The Neumann gap of a polyomino of 17 squares

· · A · · ·
B C D E F G
· · H I J ·
· K L M · ·
N O P · · ·
· Q · · · ·

With ∂ψ/∂n = 0 on the boundary of these 17 unit squares, the continuum −∇² has λ₁ = 0. Bound λ₂. Does the Payne–Weinberger bound for convex regions survive?

Bounds are rounded outwards (lower ones down, upper ones up). Widths come from the printed bounds.

Let m be the mean of ψ on a square. Over adjacent pairs, Σ(m − m′)² ≤ ∫|∇ψ|², and the variance within the squares is at most ∫|∇ψ|²/π². Adding the variances between and within them gives 1/λ₂ ≤ 1/a + 1/π², where a is the gap of the squares' graph Laplacian.

Dropping EI, FJ, LM and OP leaves a tree. Join every pair of squares by its path. By Cauchy–Schwarz, 17/a is at most the largest total length of the paths through one link.

link | smaller side | sizes | each side's summed distances to it | total length
DH | ABCDEFG | 7, 10 | 10, 21 | 7×10 + 10×10 + 7×21 = 317
HL | KLNOPQ | 6, 11 | 10, 22 | 6×11 + 11×10 + 6×22 = 308
KL | KNOQ | 4, 13 | 5, 34 | 4×13 + 13×5 + 4×34 = 253
KO | NOQ | 3, 14 | 2, 47 | 3×14 + 14×2 + 3×47 = 211
DE | EFG | 3, 14 | 3, 35 | 3×14 + 14×3 + 3×35 = 189
HI | IJM | 3, 14 | 2, 33 | 3×14 + 14×2 + 3×33 = 169
EF | FG | 2, 15 | 1, 49 | 2×15 + 15×1 + 2×49 = 143
CD | BC | 2, 15 | 1, 38 | 2×15 + 15×1 + 2×38 = 121
FG | G | 1, 16 | 0, 64 | 16 + 64 = 80
NO | N | 1, 16 | 0, 62 | 16 + 62 = 78
OQ | Q | 1, 16 | 0, 62 | 16 + 62 = 78
BC | B | 1, 16 | 0, 53 | 16 + 53 = 69
IJ | J | 1, 16 | 0, 48 | 16 + 48 = 64
IM | M | 1, 16 | 0, 48 | 16 + 48 = 64
LP | P | 1, 16 | 0, 42 | 16 + 42 = 58
AD | A | 1, 16 | 0, 40 | 16 + 40 = 56

So a ≥ 17/317 and λ₂ ≥ 0.0533. The full Laplacian has the diagonal (1, 1, 2, 4, 3, 3, 1, 3, 4, 2, 2, 4, 2, 1, 4, 2, 1). With 0.155 taken off it, the pivots are 0.845, 0.845, 0.662, 1.15, 1.98, 2.34, 0.417, 1.42, 1.25, −1.94, 1.85, 3.59, 2.17, 0.845, 2.04, 0.907, 1.9×10⁻⁵. Only J's is negative, so a > 0.155 and λ₂ ≥ 0.152. From above, try a bilinear ψ with these corner values:

  ·   · −14 −15   ·   ·   ·
−20 −18 −14 −12 −10 −11 −11
−20 −18 −10  −7  −8 −10 −12
  ·  15   7   1  −3  −8   ·
 24  19  15   9   2   ·   ·
 23  23  20  16   ·   ·   ·
  ·  23  24   ·   ·   ·   ·

Summed from A to Q, ∫|∇ψ|² = (24 + 24 + 256 + 160 + 84 + 28 + 10 + 1032 + 300 + 156 + 448 + 600 + 444 + 76 + 196 + 370 + 46)/6 = 709, ∫ψ² = (6816 + 13008 + 8224 + 4240 + 3120 + 3436 + 4360 + 678 + 798 + 1968 + 7276 + 2604 + 402 + 17854 + 13438 + 8284 + 18244)/36 = 6375/2 and ∫ψ = 1. Without its mean, ψ gives λ₂ ≤ 0.223. On triangles of diameter h, Crouzeix–Raviart elements with Liu's correction, and conforming linear ones, give these lower and upper bounds:

h | edges | lower | upper | width/upper | time
1 | 116 | 0.170 | 0.225 | 24% | 10 ms
1/2 | 436 | 0.184 | 0.205 | 10% | 20 ms
1/4 | 1688 | 0.1898 | 0.1980 | 4.1% | 50 ms
1/8 | 6640 | 0.1921 | 0.1954 | 1.7% | 0.3 s (also bounding λ₃ to λ₆)

The farthest corners are 6 apart across and 4 in height. For a convex region, Payne and Weinberger would give λ₂ ≥ π²/52 ≥ 0.189. Here it happens to hold, since λ₂ ≥ 0.1921.